The best order of 5 unequal ions on a ring

5 classical particles move on a circle of radius 1: 3 of kind A (charge q = 2), 1 of kind B (charge q = 3) and 1 of kind C (charge q = 4). A pair at chord distance r adds qq′/r. Find the order in the ground state, and enclose its energy E₀.

Bounds, including the cost of other orders, are rounded outwards (lower ones down, upper ones up), and the closest rival's energy down and its slack up. Percentages come from the printed bounds.

Clusters first. Each pair is best off diametrically opposite, which gives AA 3 × 2, AB 3 × 3, AC 3 × 4, BC 1 × 6. So E₀ ≥ 33. The sum of a triple's three such pair energies has the minimum (certified as below) AAA 6.928 (×1), AAB 9.206 (×3), AAC 11.437 (×3), ABC 14.893 (×3). Each pair lies in 3 triples, and dividing the total by 3 gives E₀ ≥ 37.84. The 5 clusters of 4, divided by 3, give 41.65.

In a fixed cyclic order a pair's angle θ stays between 0 and 2π, and with r = 2 sin(θ/2) its energy has a second derivative of at least (1/8)qq′. Under shifts δ with Σqδ = 0, the pairs' Taylor terms ½ × (1/8)qq′(δ − δ′)² add up to (13/16)Σqδ², as Σq = 13. So trial angles with net torques G (per radian) bound their whole order by E ≥ E_trial − Σ (4/13)G²/q. Take AABAC at 0, 61, 131, 202, 281 degrees. For each later particle, a row gives the distance, the pair energy and the torque on that particle, each calculated from the angles.
A₁ | 1.015, 3.940589, 3.3449 | 1.82, 3.296844, 0.7512 | 1.963, 2.037433, −0.198 | 1.272, 6.288535, −3.8143
A₂ | 1.147, 5.23034, 3.7349 | 1.885, 2.121697, 0.3757 | 1.879, 4.256711, −0.7747
B₃ | 1.161, 5.166152, 3.6213 | 1.932, 6.211657, 0.8322
A₄ | 1.272, 6.288535, 3.8143
particle | G | slack
A₁ | −0.0838 | 0.00108
A₂ | 0.009 | 1.25×10⁻⁵
B₃ | 0.0326 | 0.000109
A₄ | −0.0153 | 3.60×10⁻⁵
C₅ | 0.0575 | 0.000254
The rows' pair energies sum to 15.563401 + 11.608748 + 11.377809 + 6.288535. The minimum for AABAC is therefore in [44.8370, 44.8385].

trial for AABAC | lower | upper | gap/E₀
equal spacing | 44.0 | 45.1 | 2.5%
equilibrium rounded to 5° | 44.814 | 44.845 | 0.069%
equilibrium rounded to 1° | 44.8370 | 44.8385 | 0.0033%
equilibrium rounded to 0.1° | 44.838179 | 44.838208 | 6.5×10⁻⁵%
Measured from the final upper bound, the cluster bounds leave 26%, 16% and 7.1%.

The closest rival, AAABC, taken at 0, 61, 121, 192, 281, has the torques −0.022, −0.096, 0.135, −0.141, 0.125, so it can't go below its energy less its slack, 44.8852 − 0.0076 = 44.8776. Certifying all 2 orders (up to rotation and reflection) at their equilibria, in interval arithmetic, took under 0.01 s.
rank | order | spacings, each to the nearest degree | E, at least
1 | AABAC | 61, 70, 71, 79, 79 | 44.838202
2 | AAABC | 61, 61, 70, 90, 79 | 44.8840
The first equilibrium's energy is at most 44.838203. So 44.838202 ≤ E₀ ≤ 44.838203, and the ground state is AABAC. Any inequivalent order costs at least 0.045 more, about 0.10% of E₀.